Anharmonic zero-point energy of FBaCl

In dimensionless normal coordinates q ∈ ℝ³, without rotational and Coriolis terms, model FBaCl by H = Σωᵢ(pᵢ² + qᵢ²)/2 + V₃ + V₄ + 0.08Σqᵢ⁶, with pᵢ = −i∂ᵢ. In cm⁻¹, ω₁ = 448 (Ba–F stretch), ω₂ = 257 (Ba–Cl stretch) and ω₃ = 76 (bend), and

V₃ = −20q₁³ + 2.7q₁²q₂ − 4.5q₁q₂q₃ + 24q₁q₃² − 10q₂³ − 2.4q₂²q₃ + 2q₂q₃² − q₃³,
V₄ = 1.3q₁⁴ + 0.79q₁²q₂² − 2.9q₁²q₃² − 1.4q₁q₃³ + 0.56q₂⁴ − 0.74q₂²q₃² + 1.5q₂q₃³ − 1.1q₃⁴.

These are the leading terms, rounded, of a fit to B3LYP/def2-TZVPP gradients, and the sextic wall is added by hand. Bound the lowest eigenvalue E. All claims are about this model, not about experiment.

Bounds, including any figure marked "at least", are rounded outwards (lower ones down, upper ones up), and the threshold for t is rounded up. Widths and percentages come from the printed numbers.

The wall is needed. Without it, the potential along q = t(0, 0, 1) is 38t² − t³ − 1.1t⁴, negative beyond t = 5.45, so a wave packet moved out there has arbitrarily low energy.

The harmonic ground state has energy 390.5, plus ¾(1.3 + 0.56 − 1.1) + ¼(0.79 − 2.9 − 0.74) = −0.1425 from V₄ and 0.45 from the wall. So E ≤ 390.8075. At second order, V₃'s mean slopes lower this by 18²/896 + 12.65²/514 + 2.7²/152 = 0.7209, and its three-quantum states by 0.5735 (0.2400 from q₁q₃²). The result, 389.5131, is no bound.

For polynomials Wᵢ(q), ‖(∂ᵢ + Wᵢ)ψ‖² ≥ 0 says that pᵢ² ≥ ∂ᵢWᵢ − Wᵢ². So E ≥ L if the potential plus Σωᵢ(∂ᵢWᵢ − Wᵢ²)/2 − L is a sum of squares. A semidefinite program finds W and a Gram matrix of size 20, which are then made exact and checked. The slack is the distance from L to the best upper bound, 389.450, relative to the 1.36 by which the harmonic state lies above that.

terms in Wᵢ | coefficients | L | slack | time
linear | 12 | 316.4 | 5370% | 90 ms
linear, and qᵢ², qᵢ³ | 18 | 355.1 | 2530% | 100 ms
any quadratic (without qᵢ³) | 30 | 373.9 | 1140% | 100 ms
cubic in qᵢ and one other mode | 48 | 388.0 | 107% | 100 ms
any cubic | 60 | 389.22 | 17% | 200 ms

Ritz's method gives E ≤ 390.033 with up to 2 quanta (10 states), 389.455 with up to 4 quanta (35 states) and 389.450 with up to 6 quanta (84 states). Up to 14 quanta change none of these digits.

The last certificate's largest terms are

W₁ ≈ 1.0009q₁ − 0.0443q₁² + 0.0432q₃² − 0.0389 − 0.0087q₂q₃
W₂ ≈ 1.0018q₂ − 0.0386q₂² − 0.0335 − 0.0071q₂q₃ + 0.0063q₃³
W₃ ≈ 0.9686q₃ + 0.065q₁q₃ − 0.0267 − 0.0181q₃³ − 0.0152q₁²q₃

To first order, 24q₁q₃² calls for 2·24/600 = 0.080 as the coefficient of q₁q₃ in W₃; the optimum has 0.065. The dual program is a relaxation: it minimizes the energy over moments of q that obey just these inequalities. The next table gives the fall in L when one Wᵢ alone is kept linear, and uncertified moments for linear W / cubic W / the best Ritz state.

mode | loss | ⟨q⟩ | ⟨q²⟩ | ⟨q⁴⟩
1 (448) | 29 | −0.054 / 0.038 / 0.037 | 0.584 / 0.503 / 0.503 | 4.00 / 0.76 / 0.76
2 (257) | 9.2 | 0.018 / 0.048 / 0.047 | 0.596 / 0.503 / 0.502 | 4.51 / 0.76 / 0.76
3 (76) | 5.0 | −0.012 / 0.040 / 0.039 | 1.856 / 0.541 / 0.536 | 38.23 / 0.91 / 0.88

Of the first row's slack, the second row (one-mode terms) removes 53%, and the fourth (those and pairs of modes) 98.0%. For this model of FBaCl, 389.22 ≤ E ≤ 389.450, a width of 0.059% of E. The harmonic value 390.5 is too high by at least 1.0, and the second-order one is too high by at least 0.063. With the wall raised from 0.08, the same methods give [389.83, 390.42] (width 0.59) at 0.24 and [391.7, 393.5] (width 1.8) at 0.8.

Gaps and ratios use the printed bounds unless stated. Intermediate decimals and uncertified values are each rounded from full precision. The final lower bound is the row 'any cubic', and needs its whole certificate, not just the terms printed.